An organic radical with 15 nuclei, in a field

An electron spin 1/2 has H = 90 Sᶻ + Σ A S·I (model values, MHz) with 6 × ¹⁹F (I = 1/2, A = 40), 4 × ¹H (I = 1/2, A = 20), 3 × ¹H (I = 1/2, A = 3) and 2 × ¹⁹F (I = 1/2, A = −10). Bound the lowest energy E at M = Sᶻ + Σ Iᶻ = −6, 0 and 2.

Bounds are rounded outwards (lower ones down, upper ones up), and the pieces' minima and the coefficients in Hψ/ψ are rounded down. Gains and percentages come from the printed bounds.

A star of bonds has no sign problem, so by Perron–Frobenius each group's total spin K is maximal in the lowest state, K = (3, 2, 3/2, 1). Give each a piece A S·K + βSᶻ − μm, with m = Sᶻ + Kᶻ. These sum to H − μM if Σβ = 90 + 3μ, and then E ≥ μM + the sum of their minima. Their lower Breit–Rabi levels are −A/4 − μm − ½√(A²(K+½)² + 2Aβm + β²), or AK/2 ± β/2 − μm in the stretched states m = ±(K+½). With μ = 0, β = (53, 32, 5, 0) gives E ≥ −100.842 − 41.892 − 5.520 − 5.000 = −153.254 at every M.

Barta's bound is E ≥ min Hψ/ψ for any ψ > 0, with the off-diagonal elements made negative. View a group as 2K qubits with n up, and take ψ = Π zⁿ. To the diagonal energy, flip-flops add −Σ|A|z(2K − n)/2 with the electron up, and −Σ|A|n/(2z) with it down.

M = −6. The basis state Sᶻ = 1/2, Kᶻ = (−3, −2, −3/2, 0) gives E ≤ (90 − 40×3 − 20×2 − 3×3/2)/2 = −37.25. With μ = −10 the minima are:
  A = 40, β = 58, at m = −5/2: −10 − 25 − ½√(140² − 11600 + 58²) ≥ −88.302
  A = 20, β = 24, at m = −3/2: −5 − 15 − ½√(50² − 1440 + 24²) ≥ −40.224
  A = 3, β = −5, at m = −1: −0.75 − 10 − ½√(6² + 30 + 5²) ≥ −15.520
  A = −10, β = −17, at m = −1/2: 2.5 − 5 − ½√(15² − 170 + 17²) ≥ −11.774
So E ≥ −88.302 − 40.224 − 15.520 − 11.774 + 60 = −95.82. With z = (0.44, 0.18, 0.024, 0.071), Hψ/ψ is at least:
  electron up, Σn = 1: −93.068 + 28.8n₁ + 11.8n₂ + 1.536n₃ − 4.645n₄, least at (0, 0, 0, 1): −97.713
  electron down, Σn = 2: 32.25 − 65.455n₁ − 65.556n₂ − 64n₃ − 65.423n₄, least at (0, 2, 0, 0): −98.862
So E ≥ −98.862 by Barta. Diagonalizing 14 states certifies [−80.445, −80.444], with ⟨Kᶻ⟩ ≈ (−1.87, −1.73, −1.49, −0.94).

M = 0. The basis state Sᶻ = −1/2, Kᶻ = (3, 0, −3/2, −1) gives E ≤ −(90 + 40×3 − 3×3/2 + 10×1)/2 = −107.75. With μ = −5.7 the minima are:
  A = 40, β = 49, at m = 3/2: −10 + 8.55 − ½√(140² + 5880 + 49²) ≥ −84.939
  A = 20, β = 34.5, at m = 1/2: −5 + 2.85 − ½√(50² + 690 + 34.5²) ≥ −35.242
  A = 3, β = 0.4, at m = −1: −0.75 − 5.7 − ½√(6² − 2.4 + 0.4²) ≥ −9.356
  A = −10, β = −11, at m = −3/2 (stretched): −5 + 5.5 − 8.55 ≥ −8.050
So E ≥ −84.939 − 35.242 − 9.356 − 8.050 = −137.587. With z = (1.4, 1.4, 1, 1), Hψ/ψ is at least:
  electron up, Σn = 7: −270.75 + 48n₁ + 24n₂ + 3n₃, least at (0, 2, 3, 2): −213.75
  electron down, Σn = 8: 32.25 − 34.286n₁ − 17.143n₂ − 3n₃, least at (6, 2, 0, 0): −207.752
So E ≥ −213.75 by Barta. Diagonalizing 110 states certifies [−128.371, −128.370], with ⟨Kᶻ⟩ ≈ (2.12, 0.68, −1.48, −0.95).

M = 2. The basis state Sᶻ = −1/2, Kᶻ = (3, 2, −3/2, −1) gives E ≤ −(90 + 40×3 + 20×2 − 3×3/2 + 10×1)/2 = −127.75. With μ = −5 the minima are:
  A = 40, β = 47, at m = 5/2: −10 + 12.5 − ½√(140² + 9400 + 47²) ≥ −85.831
  A = 20, β = 36, at m = 1/2: −5 + 2.5 − ½√(50² + 720 + 36²) ≥ −36.101
  A = 3, β = 2, at m = −2 (stretched): 2.25 − 1 − 10 ≥ −8.750
  A = −10, β = −10, at m = −3/2 (stretched): −5 + 5 − 7.5 ≥ −7.500
So E ≥ −85.831 − 36.101 − 8.750 − 7.500 − 10 = −148.182. With z = (1.7, 4.5, 1, 1), Hψ/ψ is at least:
  electron up, Σn = 9: −430.75 + 54n₁ + 55n₂ + 3n₃, least at (4, 0, 3, 2): −205.75
  electron down, Σn = 10: 32.25 − 31.765n₁ − 12.223n₂ − 3n₃, least at (6, 4, 0, 0): −207.232
So E ≥ −207.232 by Barta. Diagonalizing 91 states certifies [−139.2700, −139.2699], with ⟨Kᶻ⟩ ≈ (2.94, 1.98, −1.49, −0.98).

Each bound's distance from the upper end of E's enclosure, relative to that end's gain below the basis state. The last two bounds optimize a log ψ that is quadratic in the n's:
M | gain | pieces | Barta | quadratic, lower | quadratic, upper
−6 | 43.194 | 36% | 43% | −80.445 (<0.01%) | −80.444 (<0.01%)
0 | 20.62 | 45% | 414% | −131.06 (13%) | −128.319 (0.25%)
2 | 11.5199 | 77% | 590% | −141.86 (22%) | −139.2678 (0.018%)